Li₃Be¹²⁺ as an irregular planar cluster: a lower bound from the local energy, built term by term

An electron moves around these fixed nuclei, with positions (x, y, z) in bohr:
  1: charge 4 at (−0.32, 0, 0)
  2: charge 3 at (0.05, −0.11, 0)
  3: charge 3 at (0.24, 0.19, 0)
  4: charge 3 at (0.47, −0.08, 0)
E is the ground-state energy. In atomic units, without the constant repulsion between the nuclei, H = −∇²/2 + V, where V is the sum over the nuclei of −(charge)/(distance from the nucleus). Write Δ for ∇².
A variational calculation with many Gaussians gives E ≈ −29.68 (computed). The task is to prove a lower bound without a basis set.

Terms that are alike share a coefficient, and are written as sums:
  Σ is over all the nuclei
  Σ_A is over nucleus 1
  Σ_B is over nucleus 2
  Σ_C is over nucleus 3
  Σ_D is over nucleus 4
  Σ_K is over the pair (2, 3), 0.36 apart
  Σ_L is over the pair (3, 4), 0.35 apart
  Σ_M is over the pair (1, 2), 0.39 apart
  Σ_N is over the pair (2, 4), 0.42 apart
Inside a sum, a is the electron's distance from the first nucleus and b from the second. So |∇a| = 1 and Δa = 2/a, and c = ∇a·∇b is the cosine of the angle between the directions to the two nuclei. Also r² = x² + y² + z².

The local energy of φ = exp(−S) is
  W = Hφ/φ = V + ΔS/2 − |∇S|²/2.
For any state ψ, integration by parts gives ⟨ψ|H − W|ψ⟩ = ∫|∇ψ − ψ∇φ/φ|²/2 ≥ 0, so E ≥ inf W (Barta's inequality). Here S must be finite inside the region. It may have cusps, but no kink across a surface, which would add a delta function to W. W is concave in the coefficients of S, so optimizing them is a convex problem with one constraint for each configuration, and only a few constraints are active. Adding a multiple of f to S changes W at the rate Δf/2 − ∇S·∇f. It can raise the best bound by at most its coefficient times the sum of these rates, weighted by the active constraints' Lagrange multipliers. Limits are for ε → 0⁺. Where W diverges, the constraint is that its leading coefficient is not negative, and the rates are those of that coefficient. The rates use the printed coefficients. Multipliers and optimized values are only computed. The multipliers add up to 1, apart from those where W diverges, and negligible ones are left out. “Proved” means that W ≥ the bound was verified for all configurations by interval arithmetic on boxes, with 1/r as a coordinate far away, and with each pole bounded through its coefficient. Proved bounds are rounded down, and the gaps and their percentages come from the bounds and E as printed.

Start with S = α Σ_A(a) + β Σ_B(a) + γ Σ_C(a) + δ Σ_D(a), a product of orbitals on all the nuclei. W's poles at the nuclei must not be negative, so α ≥ 4, β ≥ 3, γ ≥ 3 and δ ≥ 3. But far away all the ∇a are parallel, so |∇S|² tends to at least 169, and the best bound is only −169/2. S needs each cusp only near its own nucleus.

Each new term comes from a scan of simple ones, with additive constants sized from the variational calculation. Every candidate in turn is added, with all the coefficients roughly optimized, and one is picked by how close its bound comes to the computed E, with a penalty for a long formula. The other candidates shown are sampled afterwards, favouring those that gain, but leaving out any that beat it or nearly tie. Pairs of the candidates shown are tried too, though some may be skipped. A pair is kept only if it looks clearly better than those tried that include the term picked and have no tiny coefficient. The search also tries dropping a term that it added earlier, or changing any additive constant in it. These tries are reported only when they are adopted.

Round 1. About 380 candidates are tried for a term ηf, including these:
  f = Σ_N(ln(a² + b²)), Δf = Σ_N(12/(a² + b²) − 4a²/(a² + b²)² − 4b²/(a² + b²)² − 8abc/(a² + b²)²).
  f = ln(Σ(exp(−4a))), for which, with m for the sum, ∇m = Σ((−4 exp(−4a))∇a), Δm = Σ((16 − 8/a) exp(−4a)) and Δf = Δm/m − |∇m|²/m².
  f = y/(0.1 + r²)², Δf = 24r²y/(0.1 + r²)⁴ − 20y/(0.1 + r²)³.
  f = Σ_C(√(0.2 + a²)), Δf = Σ_C(3/√(0.2 + a²) − a²/((0.2 + a²)√(0.2 + a²))).
  f = Σ_N((a − b)²), Δf = Σ_N(12 − 4a/b − 4b/a − 4c).
With all the coefficients optimized again:
  f | best η | bound
  Σ_N(ln(a² + b²)) | no gain (meaning under about 1% of what is left to gain)
  ln(Σ(exp(−4a))) | −1.1 | −30.9
  y/(0.1 + r²)² | no gain
  Σ_C(√(0.2 + a²)) | −3.3 | −62.7
  Σ_N((a − b)²) | −2.3 | −49.1
Keep ln(Σ(exp(−4a))), so that S = α Σ_A(a) + β Σ_B(a) + γ Σ_C(a) + δ Σ_D(a) + η ln(Σ(exp(−4a))).
With η = −1.1, δ = 0.6, γ = 0.45, β = 0.44 and α = 0.9, E ≥ −30.94 is proved, which leaves a gap of 1.3 to the computed E.
At the optimum, the active constraints are:
  (1) (0.123, −0.043, 0.162), 0.19 from nucleus 2: multiplier 0.68
  (2) (−0.434, −0.008, 0), 0.11 from nucleus 1: multiplier 0.16
  (3) (0.39, 0.25, 0), 0.16 from nucleus 3: multiplier 0.16

Round 2. About 310 candidates are tried for a term ζf, including these:
  f = ln(Σ(1/(0.5 + a²))), for which, with m for the sum, ∇m = Σ((−2a/(0.5 + a²)²)∇a), Δm = Σ(8a²/(0.5 + a²)³ − 6/(0.5 + a²)²) and Δf = Δm/m − |∇m|²/m².
  f = Σ_L((a − b)²), Δf = Σ_L(12 − 4a/b − 4b/a − 4c).
  f = Σ_N(ab/(0.1 + a + b)), Δf = Σ_N(2a/(b(0.1 + a + b)) + 2b/(a(0.1 + a + b)) + 2c/(0.1 + a + b) − 2a(2 + c)/(0.1 + a + b)² − 2b(2 + c)/(0.1 + a + b)² + 4ab(1 + c)/(0.1 + a + b)³).
  f = ln(Σ(1/(0.5 + a))), for which, with m for the sum, ∇m = Σ((−1/(0.5 + a)²)∇a), Δm = Σ(2/(0.5 + a)³ − 2/(a(0.5 + a)²)) and Δf = Δm/m − |∇m|²/m².
With all the coefficients optimized again:
  f | rates at (1), (2), (3) | weighted sum | best ζ | bound
  ln(Σ(1/(0.5 + a²))) | −1.8, 3.1, 1.0 | −0.57 | −0.63 | −30.61
  Σ_L((a − b)²) | 1.1, −0.071, 1.4 | 0.96 | 0.33 | −30.70
  Σ_N(ab/(0.1 + a + b)) | 0.21, −2.6, −0.84 | −0.41 | −0.49 | −30.79
  ln(Σ(1/(0.5 + a))) | −0.33, 2.2, 1.8 | 0.42 | 0.83 | −30.59
Keep ln(Σ(1/(0.5 + a))), so that S = α Σ_A(a) + β Σ_B(a) + γ Σ_C(a) + δ Σ_D(a) + η ln(Σ(exp(−4a))) + ζ ln(Σ(1/(0.5 + a))).
With ζ = 0.82, η = −1.25, δ = 0.7, γ = 0.57, β = 0.57 and α = 0.98, E ≥ −30.61 is proved, which leaves a gap of 0.93.
At the optimum, the active constraints are:
  (1) (0.144, −0.028, 0.147), 0.19 from nucleus 2: multiplier 0.66
  (2) (−0.42, −0.01, 0), 0.10 from nucleus 1: multiplier 0.15
  (3) (0.44, 0.25, 0), 0.21 from nucleus 3: multiplier 0.15
  (4) (1/ε, −0.1/ε, 0), far away: multiplier 0.04
  (5) (ε − 0.32, 0, 0), on nucleus 1: εW → α − 2.96η − 0.83ζ − 4 (to three digits), multiplier 0.083

Round 3. About 300 candidates are tried for a term κf, including these:
  f = z²/√(0.02 + r²), Δf = −7z²/((0.02 + r²)√(0.02 + r²)) + 3r²z²/((0.02 + r²)²√(0.02 + r²)) + 2/√(0.02 + r²).
  f = Σ_M(a/(0.3 + b)), Δf = Σ_M(2/(a(0.3 + b)) − 2a/(b(0.3 + b)²) − 2c/(0.3 + b)² + 2a/(0.3 + b)³).
  f = Σ_L(ln(a² + b²)), Δf = Σ_L(12/(a² + b²) − 4a²/(a² + b²)² − 4b²/(a² + b²)² − 8abc/(a² + b²)²).
  f = Σ_L((a − b)²).
  f = ln(0.03 Σ_A(exp(−4a)) + Σ_B(exp(−4a)) + Σ_C(exp(−4a)) + Σ_D(exp(−4a))).
  f = Σ_K(ab/(0.1 + a + b)), Δf = Σ_K(2a/(b(0.1 + a + b)) + 2b/(a(0.1 + a + b)) + 2c/(0.1 + a + b) − 2a(2 + c)/(0.1 + a + b)² − 2b(2 + c)/(0.1 + a + b)² + 4ab(1 + c)/(0.1 + a + b)³).
  f = Σ_M(ln(a² + b²)), Δf = Σ_M(12/(a² + b²) − 4a²/(a² + b²)² − 4b²/(a² + b²)² − 8abc/(a² + b²)²).
With all the coefficients optimized again:
  f | rates at (1), (2), (3), (4), (5) | weighted sum | best κ | bound
  z²/√(0.02 + r²) | −2.8, 2.3, 1.9, 0, 0 | −1.2 | −0.031 | −30.57
  Σ_M(a/(0.3 + b)) | −2.3, 3.5, −0.28, 0, 1.5 | −0.91 | −0.034 | −30.57
  Σ_L(ln(a² + b²)) | 6.8, −15, −5.2, 0, 0 | 1.5 | no gain
  Σ_L((a − b)²) | 1.2, −0.056, 1.6, 0, 0 | 1.0 | 0.22 | −30.39
  ln(0.03 Σ_A(exp(−4a)) + Σ_B(exp(−4a)) + Σ_C(exp(−4a)) + Σ_D(exp(−4a))) | −2.9, 17, 6.3, 31, −0.32 | 2.8 | 0.13 | −30.41
  Σ_K(ab/(0.1 + a + b)) | 0.079, −2.5, −0.76, −3.9, 0 | −0.59 | −0.080 | −30.56
  Σ_M(ln(a² + b²)) | 1.6, −18, −13, 0, 0 | −3.6 | −0.020 | −30.53
Keep Σ_L((a − b)²), so that S = α Σ_A(a) + β Σ_B(a) + γ Σ_C(a) + δ Σ_D(a) + η ln(Σ(exp(−4a))) + ζ ln(Σ(1/(0.5 + a))) + κ Σ_L((a − b)²).
With κ = 0.2, ζ = 0.8, η = −1.246, δ = 0.6, γ = 0.592, β = 0.6 and α = 0.98, E ≥ −30.43 is proved, which leaves a gap of 0.75.

Round 4. About 300 candidates are tried for a term νf, including these:
  f = Σ_L((a − b)²/(a + b)²), Δf = Σ_L(4(a − b)/(a(a + b)²) − 4(a − b)/(b(a + b)²) + 4(1 − c)/(a + b)² − 4(a − b)²/(a(a + b)³) − 4(a − b)²/(b(a + b)³) + 12(1 + c)(a − b)²/(a + b)⁴).
  f = (x³ − 3xy²)/(0.2 + r²)², Δf = −36x³/(0.2 + r²)³ + 108xy²/(0.2 + r²)³ + 24r²x³/(0.2 + r²)⁴ − 72r²xy²/(0.2 + r²)⁴.
  f = Σ_C(a²/(0.3 + a)), Δf = Σ_C(6/(0.3 + a) − 6a/(0.3 + a)² + 2a²/(0.3 + a)³).
  f = Σ_B(ln(0.3 + a)), Δf = Σ_B(2/(a(0.3 + a)) − 1/(0.3 + a)²).
  f = 1/Σ(a), for which, with m for the sum, ∇m = Σ((1)∇a), Δm = Σ(2/a) and Δf = 2|∇m|²/m³ − Δm/m².
  f = Σ_M(b/(0.3 + a)), Δf = Σ_M(2/(b(0.3 + a)) − 2b/(a(0.3 + a)²) − 2c/(0.3 + a)² + 2b/(0.3 + a)³).
  f = x/(0.2 + r²)², Δf = 24r²x/(0.2 + r²)⁴ − 20x/(0.2 + r²)³.
With all the coefficients optimized again:
  f | best ν | bound
  Σ_L((a − b)²/(a + b)²) | −0.0094 | −30.35
  (x³ − 3xy²)/(0.2 + r²)² | 0.0033 | −30.38
  Σ_C(a²/(0.3 + a)) | −0.11 | −30.35
  Σ_B(ln(0.3 + a)) | −0.13 | −30.28
  1/Σ(a) | 0.049 | −30.37
  Σ_M(b/(0.3 + a)) | −0.11 | −30.22
  x/(0.2 + r²)² | −0.0051 | −30.32
Keep Σ_M(b/(0.3 + a)), so that S = α Σ_A(a) + β Σ_B(a) + γ Σ_C(a) + δ Σ_D(a) + η ln(Σ(exp(−4a))) + ζ ln(Σ(1/(0.5 + a))) + κ Σ_L((a − b)²) + ν Σ_M(b/(0.3 + a)).
With ν = −0.1, κ = 0.2, ζ = 0.89, η = −1.235, δ = 0.49, γ = 0.69, β = 0.87 and α = 0.785, E ≥ −30.23 is proved, which leaves a gap of 0.55.

So far, S = 0.785 Σ_A(a) + 0.87 Σ_B(a) + 0.69 Σ_C(a) + 0.49 Σ_D(a) − 1.235 ln(Σ(exp(−4a))) + 0.89 ln(Σ(1/(0.5 + a))) + 0.2 Σ_L((a − b)²) − 0.1 Σ_M(b/(0.3 + a))
gives E ≥ −30.23. The gap is 1.9% of the binding energy, −E.

The search went further. Those steps are left out, as each gained little or was not proved, but they did lead to a better bound. The best one proved is E ≥ −30.16, which leaves a gap of 0.48, and comes from
  S = 0.803 Σ_A(a) + 0.69 Σ_B(a) + 0.71 Σ_C(a) + 0.5 Σ_D(a) − 1.14 ln(Σ(exp(−4a))) + 0.89 ln(Σ(1/(0.5 + a))) + 0.23 Σ_L((a − b)²) − 0.1 Σ_M(b/(0.3 + a)) − 0.1 ln(Σ_A(exp(−5a)) + 5 Σ_B(exp(−5a)) + Σ_C(exp(−5a)) + Σ_D(exp(−5a))).